A particle in a wavy disc with the harmonics 1 and 4

A hard wall follows (0.8ρ cos t, ρ sin t), with ρ = 1 + 0.15 cos t − 0.05 cos 4t. Bound the lowest eigenvalue λ of the continuum −∇² inside.

Bounds, including those on the sums u and v, are rounded outwards (lower ones down, upper ones up). Percentages come from the printed bounds.

The area is 0.81π, so Faber–Krahn gives λ ≥ 7.139. In polar coordinates, these two sums solve −∇²ψ = k²ψ exactly, for k = 2.68 and 2.77:

u = J₀(2.68r) + 0.36 J₁(2.68r) cos θ − 0.38 J₂(2.68r) cos 2θ − 0.02 J₃(2.68r) cos 3θ − 0.8 J₄(2.68r) cos 4θ
v = J₀(2.77r) + 0.4 J₁(2.77r) cos θ − 0.35 J₂(2.77r) cos 2θ + 0.05 J₃(2.77r) cos 3θ − 0.81 J₄(2.77r) cos 4θ

Along the part of the wall that symmetry doesn't repeat, with each term rounded to four decimals and left out if that gives zero:

t | r, θ | u on the wall | v on the wall
0° | 0.880, 0.0° | 0.0243 + 0.1904 − 0.1612 − 0.0038 − 0.0485 = 0.0012 | −0.0169 + 0.2048 − 0.1529 + 0.0103 − 0.0549 = −0.0096
15° | 0.913, 18.5° | −0.0211 + 0.1741 − 0.1329 − 0.0023 − 0.0151 = 0.0027 | −0.0622 + 0.1859 − 0.1257 + 0.0063 − 0.0170 = −0.0127
30° | 0.987, 35.8° | −0.1175 + 0.1337 − 0.0556 + 0.0015 + 0.0569 = 0.0190 | −0.1570 + 0.1399 − 0.0521 − 0.0039 + 0.0641 = −0.0090
45° | 1.047, 51.3° | −0.1873 + 0.0917 + 0.0399 + 0.0049 + 0.0776 = 0.0268 | −0.2242 + 0.0938 + 0.0371 − 0.0131 + 0.0871 = −0.0193
60° | 1.049, 65.2° | −0.1900 + 0.0612 + 0.1179 + 0.0053 + 0.0138 = 0.0082 | −0.2268 + 0.0626 + 0.1097 − 0.0141 + 0.0155 = −0.0531
75° | 1.002, 77.9° | −0.1354 + 0.0337 + 0.1622 + 0.0030 − 0.0495 = 0.0140 | −0.1744 + 0.0351 + 0.1519 − 0.0079 − 0.0557 = −0.0510
90° | 0.950, 90.0° | −0.0710 + 0.1719 − 0.0627 = 0.0382 | −0.1115 + 0.1619 − 0.0708 = −0.0204
105° | 0.925, 102.1° | −0.0376 − 0.0379 + 0.1535 − 0.0025 − 0.0381 = 0.0374 | −0.0786 − 0.0403 + 0.1450 + 0.0068 − 0.0430 = −0.0101
120° | 0.906, 114.8° | −0.0123 − 0.0776 + 0.1073 − 0.0039 + 0.0085 = 0.0220 | −0.0535 − 0.0829 + 0.1015 + 0.0105 + 0.0097 = −0.0147
135° | 0.855, 128.7° | 0.0605 − 0.1218 + 0.0344 − 0.0032 + 0.0396 = 0.0095 | 0.0194 − 0.1317 + 0.0327 + 0.0086 + 0.0449 = −0.0261
150° | 0.765, 144.2° | 0.1954 − 0.1673 − 0.0436 − 0.0008 + 0.0238 = 0.0075 | 0.1562 − 0.1837 − 0.0417 + 0.0022 + 0.0271 = −0.0399
165° | 0.676, 161.5° | 0.3324 − 0.1986 − 0.0938 + 0.0011 − 0.0052 = 0.0359 | 0.2970 − 0.2206 − 0.0905 − 0.0031 − 0.0060 = −0.0232
180° | 0.640, 180.0° | 0.3892 − 0.2083 − 0.1085 + 0.0017 − 0.0155 = 0.0586 | 0.3558 − 0.2324 − 0.1048 − 0.0047 − 0.0178 = −0.0039

A fine grid with a bound on the second derivative proves u ≥ 0.0011 and v ≤ −0.0038 on the whole wall. As v(0) = 1, a nodal domain of v lies inside, so λ ≤ 2.77² = 7.6729. If u were negative somewhere inside, that nodal domain would have the level 2.68², and so by Faber–Krahn an area of at least 0.8051π. For r ≤ 0.1, |Jₘ(x)| ≤ (x/2)ᵐ/m! gives u ≥ J₀(0.268) − 0.052 > 0. The remaining area 0.8π is too small. So u is positive, and by Barta λ ≥ 2.68² = 7.1824. Linear programs for the coefficients, which must leave a margin for the gaps in the grid, give:

highest order | lower | upper | gap/upper | time
0 | 5.1 | 14.2 | 64% | 0.2 s
1 | 6.01 | 9.78 | 39% | 0.5 s
2 | 6.69 | 8.15 | 18% | 0.4 s
4 | 7.23 | 7.58 | 4.6% | 0.6 s
7 | 7.36 | 7.47 | 1.5% | 0.9 s
11 | 7.405 | 7.423 | 0.24% | 1.3 s
17 | 7.4114 | 7.4168 | 0.073% | 1.8 s

The best lower bound, 7.4114, beats Faber–Krahn by 3.8%.